The Hartree–Fock weight in ScH₃, from energy moments

ScH₃ is trigonal planar, in the yz plane with one bond along z. It has Sc–H = 1.81 Å. Ĥ is the Coulomb Hamiltonian of 6 electrons (18 more are frozen) in 9 orbitals: 4a₁′² 3e′⁴ of Hartree–Fock (RHF) in def2-TZVP, and the 6 virtual combinations closest to the MINAO space. Its rounded integrals define a finite-basis problem, not the continuum one. Energies are in mEh, with totals counted from E(RHF) = −761.447 Eh. The Fock levels are 4a₁′ −440 (62% on H), 3e′ −395 (82% on H), 5a₁′ 53 (99% on Sc), 1e″ 105 (100% on Sc), 4e′ 170 (83% on Sc) and 6a₁′ 318 (65% on Sc). Percentages are uncertified weights of orbitals on sets of like atoms and, below, of vectors in excitations i → a of the RHF determinant (only the largest are listed).

ψ is the lowest of 690 ¹A₁ states (in C₂v), with energy E₀. Bound w = |⟨Φ|ψ⟩|², for the RHF determinant Φ, from its Lanczos coefficients a_k (diagonal) and b_k, which encode its energy moments, and a sharp floor under the second level. Bounds are rounded outwards. Widths are taken from the printed bounds; other table entries, intermediate steps and diagnostics use unrounded values.

As exceptions, (V/D)², the share of the variance and the share of the slack come from the printed numbers.

The second ¹A₁ level (91% 3e′ → 5a₁′), rounded down, is β = 136. A verified Cholesky factorization of Ĥ − β plus a rank-one term proves that only ψ lies below it (this step needs the whole matrix, and is not timed below). So w is Φ's whole weight below 136. These are the heaviest excitations in ψ, each with the norm V and mean energy D of its part of ĤΦ, and the first-order weight (V/D)² (all uncertified):
excitation | coupling V | energy D | (V/D)² | weight in ψ
3e′² → 4e′² | 66 | 828 | 0.0064 | 0.0078
4a₁′ 3e′ → 4e′ 6a₁′ | 61 | 971 | 0.0039 | 0.0041
3e′ → 4e′ | 0 | – | 0 | 0.0028
3e′² → 6a₁′² | 51 | 1066 | 0.0023 | 0.0021
3e′² → 4e′ 6a₁′ | 37 | 789 | 0.0022 | 0.0020

Their V² make up 78% of the variance, b₁² = 124.46². With a₁ = 0, Cantelli's inequality gives w ≥ 136²/(136² + 124.46²) ≈ 0.544. Next, a₂ = 997.17, so the Ritz values are 498.585 ∓ √(498.585² + 124.46²) = −15.30 and 1012.47. As E₀ is below the first, averaging (Ĥ − 1012.47)² in Φ gives w ≤ (124.46² + 1012.47²)/1027.77² ≈ 0.986 (Gauss). For the other side, the pivots of the Lanczos matrix minus β start from d₁ = −136, with d₂ = 997.17 − 136 + 124.46²/136 = 975.1. Closing the chain with a* = β + b₂²/d₂ = 136 + 313.23²/975.1 = 236.6 makes β an eigenvalue, with the levels −24, 136 and 1121.8 (Gauss–Radau) and the lowest eigenvector (1, −0.1930, 0.2320). No spectrum with these moments has less weight below β (Chebyshev–Markov–Stieltjes), so w ≥ 1/(1 + 0.1930² + 0.2320²) ≈ 0.916.

Repeating this for 10 steps (2 ms to find a_k and b_k), the lowest levels also enclose E₀ (Lehmann, Ritz). The last column uses the uncertified w = 0.97619:
k | a_k | b_k | d_k | a* | E₀ ≥ | E₀ ≤ | w ≥ | w ≤ | width/(1 − w)
1 | 0 | 124 | −136 | 22 | −113.9 | 0 | 0.544 | 1 | 19
2 | 997 | 313 | 975 | 237 | −24.1 | −15.2 | 0.916 | 0.986 | 2.9
3 | 1195 | 763 | 958 | 743 | −19.4 | −16.6 | 0.954 | 0.982 | 1.2
4 | 1702 | 806 | 959 | 814 | −18.3 | −17.1 | 0.966 | 0.979 | 0.55
5 | 2272 | 1115 | 1458 | 989 | −17.77 | −17.34 | 0.9715 | 0.9773 | 0.24
6 | 2442 | 918 | 1453 | 716 | −17.56 | −17.41 | 0.9744 | 0.9767 | 0.097
7 | 2069 | 934 | 1352 | 781 | −17.486 | −17.439 | 0.97557 | 0.97638 | 0.034
8 | 1692 | 703 | 911 | 679 | −17.465 | −17.449 | 0.97593 | 0.97625 | 0.013
9 | 2131 | 916 | 1452 | 713 | −17.4567 | −17.4517 | 0.97609 | 0.97621 | 0.0050
10 | 2344 | 973 | 1630 | 717 | −17.4539 | −17.4524 | 0.976160 | 0.976194 | 0.0014

At k = 3, 79% of the slack is in the lower bound, whose spectrum puts 0.031 at 136. The true second level has no weight, and the heaviest excited levels have 0.0062 at 290 (86% 3e′ → 4e′), 0.0020 at 465 (51% 4a₁′ 3e′ → 5a₁′ 4e′) and 0.0032 at 954 (22% 3e′² → 4e′²), uncertified. Lowering β to 59 or 13 would leave w ≥ 0.892 or 0.615. Knowing E₀ = −17.45 would give Eckart's w ≥ 136/153.45 ≈ 0.886, and Gordon's w ≤ 1/(1 + (17.45/124.46)²) ≈ 0.981, and then [0.967, 0.978] at k = 2, [0.9728, 0.9766] at k = 3 and [0.9750, 0.9764] at k = 4.

Varying Sc–H, with new orbitals each time:
Sc–H | b₁ | a₂ | b₂ | β | w ≥ (Cantelli) | w at k = 2 | w later | heaviest excitation
1.60 Å | 129 | 1060 | 317 | 149 | 0.571 | [0.927, 0.986] | [0.9753, 0.9791] at k = 5 | 0.72% 3e′² → 4e′²
1.81 Å | 124 | 997 | 313 | 136 | 0.544 | [0.916, 0.986] | [0.9744, 0.9767] at k = 6 | 0.78% 3e′² → 4e′²
2.00 Å | 124 | 913 | 307 | 115 | 0.461 | [0.885, 0.983] | [0.9668, 0.9712] at k = 6 | 0.91% 3e′² → 4e′²
2.20 Å | 126 | 815 | 304 | 88 | 0.326 | [0.813, 0.978] | [0.9560, 0.9601] at k = 7 | 1.2% 3e′² → 4e′²